Weighted cluster bounds for the t–J model on a two-dimensional net with pentagons, hexagons and five sites per cell at n = 9/10

Spin-½ electrons move on an infinite two-dimensional lattice with sites A, B, C, D and E in each cell, and the operators c are projected so that no site is doubly occupied. Each cell's bonds, with the far end's cell offset in brackets, are of four types:
  α: A–B, B–A(0,1)
  β: A–E, A–C(1,1)
  γ: C–D, D–E
  δ: A–A(1,1)
Coordination numbers are 6 for A, and 2 for B, C, D and E.

  H = Σ_bonds [−t T_ij + J(S_i·S_j − (1/4) n_i n_j)],

with T_ij = Σ_σ (c†_iσ c_jσ + h.c.), n_i = n_i↑ + n_i↓ and S_i the spin at i. Here t = −1 and J = 0.2. There are n = 9/10 electrons per site, or 9/2 per cell, and e is the ground-state energy per site. How well do clusters of 2 to 10 sites bound e from below?

Bounds are rounded outwards (lower ones down, upper ones up), and levels are rounded down unless marked “about”. Unless stated otherwise, gaps and percentages come from the printed numbers.

Single bonds. Sharing each site's terms equally among its bonds writes H − μ Σ n_i, with μ = 2.7, as a sum of two-site operators h.
  α, 2 per cell (1 = A, 2 = B): h = T_12 + 0.2 S_1·S_2 − 0.05 n_1 n_2 − 0.45 n_1 − 1.35 n_2. With N = 0 to 2 electrons the lowest levels are 0, −0.9 − 0.05√481 ≥ −1.9966 and −2.
  β, 2 per cell (1 = A, 2 = E): the same h as α.
  γ, 2 per cell (1 = C, 2 = D): h = T_12 + 0.2 S_1·S_2 − 0.05 n_1 n_2 − 1.35(n_1 + n_2). The levels are 0, −2.35 and −2.9.
  δ, 1 per cell (1 = A, 2 = A): h = T_12 + 0.2 S_1·S_2 − 0.05 n_1 n_2 − 0.45(n_1 + n_2). The levels are 0, −1.45 and −1.1.
A cell has ⟨Σ n_i⟩ = 4.5, so e ≥ [2 × (−2) + 2 × (−2) + 2 × (−2.9) − 1.45 + 2.7 × 4.5]/5 = −0.6200.

Upper bounds come from trial states. Uncorrelated sites, filled at random, have energy about −0.0567. A Fermi sea with one fixed spin direction on each site (a net spin of 0.25 per site) gives e ≤ −0.3152. Separate strips holding 13/14 of the bonds, in matrix-product states of bond dimension 120, give e ≤ −0.3840. A gap is the distance from a lower bound to −0.3840, relative to the energy −0.0567 + 0.3840 = 0.3273 gained over the uncorrelated sites.

Anderson's clusters. Averaging a ground state over the lattice's symmetries keeps its energy and gives equivalent terms equal means. The equivalent sites are C ~ E. So if a cluster operator h has the same total coefficient, for each type of term, as one cell of H − μ Σ n_i, then 5e − 4.5μ = ⟨h⟩, which is at least the lowest level λ of h over all sectors of particle number and Sᶻ. Each bound has its own best μ, and a cluster's means refer to a mixture of the lowest states of h with the right density. Several clusters (I, II, …) may share h, and then their λ add. In equal sharing, each of them counts once for every symmetric copy that it has per cell. The table gives the lower bound on e when each total is shared equally, and when the shares are optimized. Sites are named by position, so B10 is site B of cell (1,0).
row | sites | shape | bonds | largest sector | equal weights | optimized | gap | seconds
(a) | A00 D00 E00; A00 B00 A11 | path; path | 1β 1γ; 1α 1δ | 6 | −0.5495 | −0.5280 | 44% | <0.1
(b) | A00 A11 C11 D11; A00 B00 E00 C11 | path; star | 1β 1γ 1δ; 1α 2β | 12 | −0.5426 | −0.5244 | 43% | 0.1
(c) | A00 B00 D00 E00; A00 A11 C11 D11 | path; path | 1α 1β 1γ; 1β 1γ 1δ | 12 | −0.5410 | −0.5238 | 43% | 0.1
(d) | A00 B00 A11 C11 D11 | tree | 1α 1β 1γ 1δ | 30 | −0.5366 | −0.5156 | 40% | <0.1
(e) | A00 B00 A11 C11 D11 E11 | 5-ring, one dangling site | 1α 2β 2γ 1δ | 90 | −0.5104 | −0.4955 | 34% | 0.2
(f) | A00 B00 E00 A11 C11 D11 E11 | 5-ring, two dangling sites | 1α 3β 2γ 1δ | 210 | −0.5090 | −0.4905 | 33% | 0.4
(g) | A00 B00 A01 A11 C11 D11 E11 | 5-ring, two dangling sites | 2α 2β 2γ 1δ | 210 | −0.5342 | −0.4846 | 31% | 0.4
(h) | A00 B00 D00 E00 A11 C11 D11 E11 | 5-ring, three dangling sites | 1α 3β 3γ 1δ | 560 | −0.5139 | −0.4904 | 33% | 0.9
(i) | A00 B00 A01 A11 B11 C11 D11 E11 A12 | 5-ring, 6-ring | 4α 2β 2γ 2δ | 1680 | −0.4850 | −0.4671 | 25% | 1
(j) | A00 B10 A11 B11 C11 D11 E11 A22 C22 | 5-ring, four dangling sites | 2α 3β 2γ 2δ | 1680 | −0.5126 | −0.4493 | 20% | 2
(k) | A00 B10 A11 C11 D11 E11 A22 C22 D22 E22 | two 5-rings, one dangling site | 1α 4β 4γ 2δ | 4200 | −0.5367 | −0.4683 | 26% | 7
(l) | A00 B10 A11 B11 C11 D11 E11 A22 C22 D22 | 5-ring, five dangling sites | 2α 3β 3γ 2δ | 4200 | −0.5162 | −0.4481 | 20% | 8
With equal weights (g), (h), (j), (k) and (l) each lose to some smaller cluster. Optimized, (g) with 7 sites beats every equal-weight row. At equal size, optimized (j) beats (i) and (l) beats (k) despite having fewer bonds.

Number the sites as listed, from 1. Row (a) has bonds β 13, γ 23 in I and α 12, δ 13 in II. Its optimized weights, at μ = 3.13, round to
  h on I = 2 T_13 + 2 T_23 + 0.4 S_1·S_3 + 0.4 S_2·S_3 − 0.1 n_1 n_3 − 0.1 n_2 n_3 − 0.5 n_1 − 6.26 n_3 − 3.13 n_2.
  h on II = 2 T_12 + T_13 + 0.4 S_1·S_2 + 0.2 S_1·S_3 − 0.1 n_1 n_2 − 0.05 n_1 n_3 − 1.7 n_1 − 0.93 n_3 − 3.13 n_2.
With 0, 1, 2, … electrons the lowest levels are about 0.00, −7.69, −10.496, −10.490 on I; 0.00, −4.63, −6.233, −6.233 on II. The proved minima give e ≥ [−10.4959 − 6.2333 + 3.13 × 4.5]/5 ≥ −0.5289. A separate certificate, not shown, has less rounded coefficients, and its own minima over all particle numbers give −0.5280.

Row (d) has bonds α 12, β 14, γ 45, δ 13. Its optimized weights, at μ = 3.12, round to
  h = 2 T_12 + 2 T_14 + 2 T_45 + T_13 + 0.4 S_1·S_2 + 0.4 S_1·S_4 + 0.4 S_4·S_5 + 0.2 S_1·S_3 − 0.1 n_1 n_2 − 0.1 n_1 n_4 − 0.1 n_4 n_5 − 0.05 n_1 n_3 − 2.21 n_1 − 0.91 n_3 − 3.12 n_2 − 6.24 n_4 − 3.12 n_5.
The levels are about 0.00, −7.92, −12.58, −15.16, −16.617, −16.619. The proved minimum gives e ≥ [−16.6191 + 3.12 × 4.5]/5 ≥ −0.5159. A separate certificate with less rounded coefficients gives −0.5156.

Row (e) has bonds α 12, β 14 36, γ 45 56, δ 13. Its optimized weights, at μ = 3.1, round to
  h = 2 T_12 + 1.36 T_14 + 0.64 T_36 + 1.08 T_45 + 0.92 T_56 + T_13 + 0.4 S_1·S_2 + 0.33 S_1·S_4 + 0.07 S_3·S_6 + 0.21 S_4·S_5 + 0.19 S_5·S_6 + 0.2 S_1·S_3 − 0.1 n_1 n_2 − 0.43 n_1 n_4 + 0.33 n_3 n_6 − 0.34 n_4 n_5 + 0.24 n_5 n_6 − 0.05 n_1 n_3 − 1.65 n_1 − 1.45 n_3 − 3.1 n_2 − 3.39 n_4 − 2.81 n_6 − 3.1 n_5.
The levels are about 0.00, −5.24, −9.61, −13.04, −15.26, −16.428, −16.426. The proved minimum gives e ≥ [−16.4281 + 3.1 × 4.5]/5 ≥ −0.4957. A separate certificate with less rounded coefficients gives −0.4955.

Row (i) has bonds α 12 23 45 59, β 16 48, γ 67 78, δ 14 39. In its certificate, at μ = 2.46, h is the sum over rows of the coefficient times the average of the operators.
operators | equal share | mean at equal shares (uncertified) | optimized coefficient, rounded
T_ij on α bonds, total 2:
  T_12, T_45 | 1/2 | −0.27 | 1.1
  T_23, T_59 | 1/2 | −0.17 | 0.9
T_ij on δ bonds, total 1:
  T_14 | 1/2 | −0.66 | 0.89
  T_39 | 1/2 | −0.26 | 0.11
S_i·S_j on α bonds, total 0.4:
  S_1·S_2, S_4·S_5 | 1/2 | −0.06 | 0.43
  S_2·S_3, S_5·S_9 | 1/2 | −0.50 | −0.03
n_i n_j on α bonds, total −0.1:
  n_1 n_2, n_4 n_5 | 1/2 | 0.59 | 0.06
  n_2 n_3, n_5 n_9 | 1/2 | 0.80 | −0.16
S_i·S_j on δ bonds, total 0.2:
  S_1·S_4 | 1/2 | −0.07 | 0.17
  S_3·S_9 | 1/2 | −0.22 | 0.03
n_i n_j on δ bonds, total −0.05:
  n_1 n_4 | 1/2 | 0.31 | −0.58
  n_3 n_9 | 1/2 | 0.73 | 0.53
n_i on A, total −2.46:
  n_1, n_4 | 1/2 | 0.65 | −1.13
  n_3, n_9 | 1/2 | 0.87 | −1.33
The terms that leave no choice add 2(T_16 + T_48)/2 + 2(T_67 + T_78)/2 + 0.4(S_1·S_6 + S_4·S_8)/2 − 0.1(n_1 n_6 + n_4 n_8)/2 + 0.4(S_6·S_7 + S_7·S_8)/2 − 0.1(n_6 n_7 + n_7 n_8)/2 − 2.46(n_2 + n_5)/2 − 4.92(n_6 + n_8)/2 − 2.46 n_7.
The levels are about 0.00, −4.00, −7.13, −9.12, −10.81, −12.16, −12.97, −13.405, −13.407, −13.26. The proved minimum gives e ≥ [−13.4068 + 2.46 × 4.5]/5 ≥ −0.4674. A separate certificate with less rounded coefficients gives −0.4671. Equal weights let ⟨S_1·S_2⟩ exceed ⟨S_2·S_3⟩ by 0.44, and the optimum brings both to about −0.23.

Reweighting (i) gains 0.0179, or 18% of its gap at equal weights. By the unrounded bounds of separate runs, reweighting only S_i·S_j gives 91% of that gain, only n_i gives 46%, only n_i n_j gives 45% and only T_ij gives 42%. Reweighting all but S_i·S_j gives 47%, all but n_i gives over 99%, all but n_i n_j gives 99% and all but T_ij gives 95%.

The gap 0.0831 of (i) splits among the terms of H by the difference of their uncertified means:
term | coefficient per site | mean in the bound | in the best trial state | part of the gap
T_ij on α bonds | 0.4 | −0.267 | −0.187 | 0.032
T_ij on β bonds | 0.4 | −0.243 | −0.249 | −0.002
T_ij on γ bonds | 0.4 | −0.066 | −0.082 | −0.006
T_ij on δ bonds | 0.2 | −0.555 | −0.353 | 0.040
S_i·S_j on α bonds | 0.08 | −0.234 | −0.082 | 0.012
S_i·S_j on β bonds | 0.08 | −0.239 | −0.157 | 0.007
S_i·S_j on δ bonds | 0.04 | −0.084 | −0.047 | 0.001
Five smaller terms, not listed, make up −0.001.

Result: −0.4481 ≤ e ≤ −0.3840, a gap of 20%. The lower bound comes from row (l), by a separate certificate that is not shown. The best mean-field energy found, −0.3152, is too high by 0.0688 to 0.1329.